Hydrogen in a hard sphere with a cubic field and a magnetic field

In atomic units and without spin, H = ½(p + A)² − 1/r − 0.0003(x⁴ + y⁴ + z⁴ − 3x²y² − 3y²z² − 3z²x²), with A = 0.2(−y, x, 0), in the continuum ball r < 6, with ψ = 0 at its wall. Enclose E, the lowest level with L_z ≡ 0 mod 4 and even parity in z. Levels are counted within that sector.

Bounds are rounded outwards (lower ones and floors down, upper ones up). Gaps come from the printed numbers.

Split off U = −0.0003(x⁴ + y⁴ + z⁴ − 3x²y² − 3y²z² − 3z²x²) + 0.02(x² + y²), which is at least −0.3888 in the ball. The rest, including 0.2L_z, separates, and local energies bound its first levels:
level | orbital (m) | at least | with U = −0.3888
1 | 1s | −0.4993 | −0.8881
2 | 5g (−4) | −0.1125 | −0.5013
3 | 2s | 0.0127 | −0.3761
4 | 3d (0) | 0.1803 | −0.2085
5 | 9l (−8) | 0.4562 | 0.0674
6 | 7i (−4) | 0.5092 | 0.1204
7 | 3s | 0.6317 | 0.2429

Try f = (6 − r)Y(0, 0), where Y(ℓ, m) are normalized spherical harmonics with Condon–Shortley signs.
  (x⁴ + y⁴ + z⁴ − 3x²y² − 3y²z² − 3z²x²)Y(0, 0) = r⁴[(√70/42)Y(4, 4) + (1/3)Y(4, 0) + (√70/42)Y(4, −4)], and ⟨r⁴⟩ = 1080/7.
  (x² + y²)Y(0, 0) = r²[(2/3)Y(0, 0) − (2√5/15)Y(2, 0)], and ⟨r²⟩ = 72/7.
With ⟨½p²⟩ = 5/36 and ⟨1/r⟩ = 5/12, E ≤ 5/36 − 5/12 + 24/175 ≤ −0.1406, and the variance is 0.1362. Temple's bound E ≥ ⟨H⟩ − variance/(ρ − ⟨H⟩) needs a floor ρ under level 2 but above ⟨H⟩, and −0.5013 is too low.

To raise it, replace U by sU − 0.3888(1 − s), so that every level rises with s. A floor ρ for one level then stays valid at larger s. There, each negative root of (H − ρ)v = μ(H − ρ)²v in a basis gives a floor ρ + 1/μ for one of the levels below (Lehmann). With 144 polynomials, and each s chosen beforehand from their Ritz values:
s | floor used | new floors, from level 1 | seconds, given the matrices
0.15 | 0.2429 for level 7 | −0.8241, −0.3954, −0.2935, −0.1325, 0.1835, 0.2249 | 0.009
0.7 | 0.1835 for level 5 | −0.5910, −0.0188, −0.0055, 0.1534 | 0.007
0.9 | 0.1534 for level 4 | −0.5066, 0.0824, 0.1251 | 0.01
0.95 | 0.1251 for level 3 | −0.4856, 0.1059 | 0.01
With ρ = 0.1059 as the floor for level 2, the single function f gives E ≥ −0.14063 − 0.1362/0.2465 ≥ −0.70. Four orthogonal functions, each normalized, do better:
function | row of H | row of H² | coefficient
(6 − r)Y(0, 0) | −0.141, 0.311, −0.074, 0 | 0.1560, −0.0458, −0.0385, −0.0350 | 15
(6 − r)(r − 3)Y(0, 0) | 0.311, 0.160, −0.078, −0.054 | −0.0458, 0.4687, −0.0991, −0.1357 | −2
r²(6 − r)Y(2, 0) | −0.074, −0.078, 0.392, 0.284 | −0.0385, −0.0991, 0.3290, 0.7588 | 3
r²(6 − r)(r − 21/5)Y(2, 0) | 0, −0.054, 0.284, 1.156 | −0.0350, −0.1357, 0.7588, 2.8605 | −1
That mixture has ⟨H⟩ ≈ −52.705/239 ≈ −0.221, ⟨H²⟩ ≈ 39.2229/239 ≈ 0.1641 and variance 0.115, so −0.58 ≤ E ≤ −0.22.

Lehmann's lower bound is Temple's for the best mixture. Here it and Ritz's upper bound use polynomials in r, x, y and z that vanish at the wall, and Δ ≈ 0.594 is the distance to level 2.
degree | functions | Lehmann from 0.1059 | Ritz | gap/Δ | seconds, given the matrices
1 | 1 | −0.70 | −0.14 | 0.94 | 0.005
2 | 2 | −0.60 | −0.33 | 0.45 | 0.005
3 | 4 | −0.58 | −0.43 | 0.25 | 0.005
4 | 6 | −0.518 | −0.459 | 0.099 | 0.005
5 | 11 | −0.4701 | −0.4640 | 0.010 | 0.007
7 | 24 | −0.464514 | −0.464478 | 6.1e-5 | 0.005
9 | 45 | −0.46448023 | −0.46448005 | 3.0e-7 | 0.007
The first floor, −0.5013, is below E itself.

The best function has ⟨x⁴ + y⁴ + z⁴ − 3x²y² − 3y²z² − 3z²x²⟩ ≈ 0.242 (f has 0) and ⟨x² + y²⟩ ≈ 1.60 (f has 6.86), and its largest weights are 0.99915 on Y(0, 0), 8.1e-4 on Y(2, 0), 2.3e-5 on Y(4, 0), 1.0e-5 on Y(4, −4) and 9.0e-7 on Y(4, 4) (uncertified).

Scaling the applied fields:
factor | steps in s | level 2's floor before | after | lower | upper
0.1 | 0 | −0.0262 | −0.0262 | −0.498894 | −0.498893
0.3 | 1 | −0.1040 | 0.0273 | −0.495854 | −0.495853
0.7 | 1 | −0.2595 | 0.0816 | −0.481423 | −0.481422
1 | 4 | −0.5013 | 0.1059 | −0.464481 | −0.464480
At factor 1.3 no bound was found.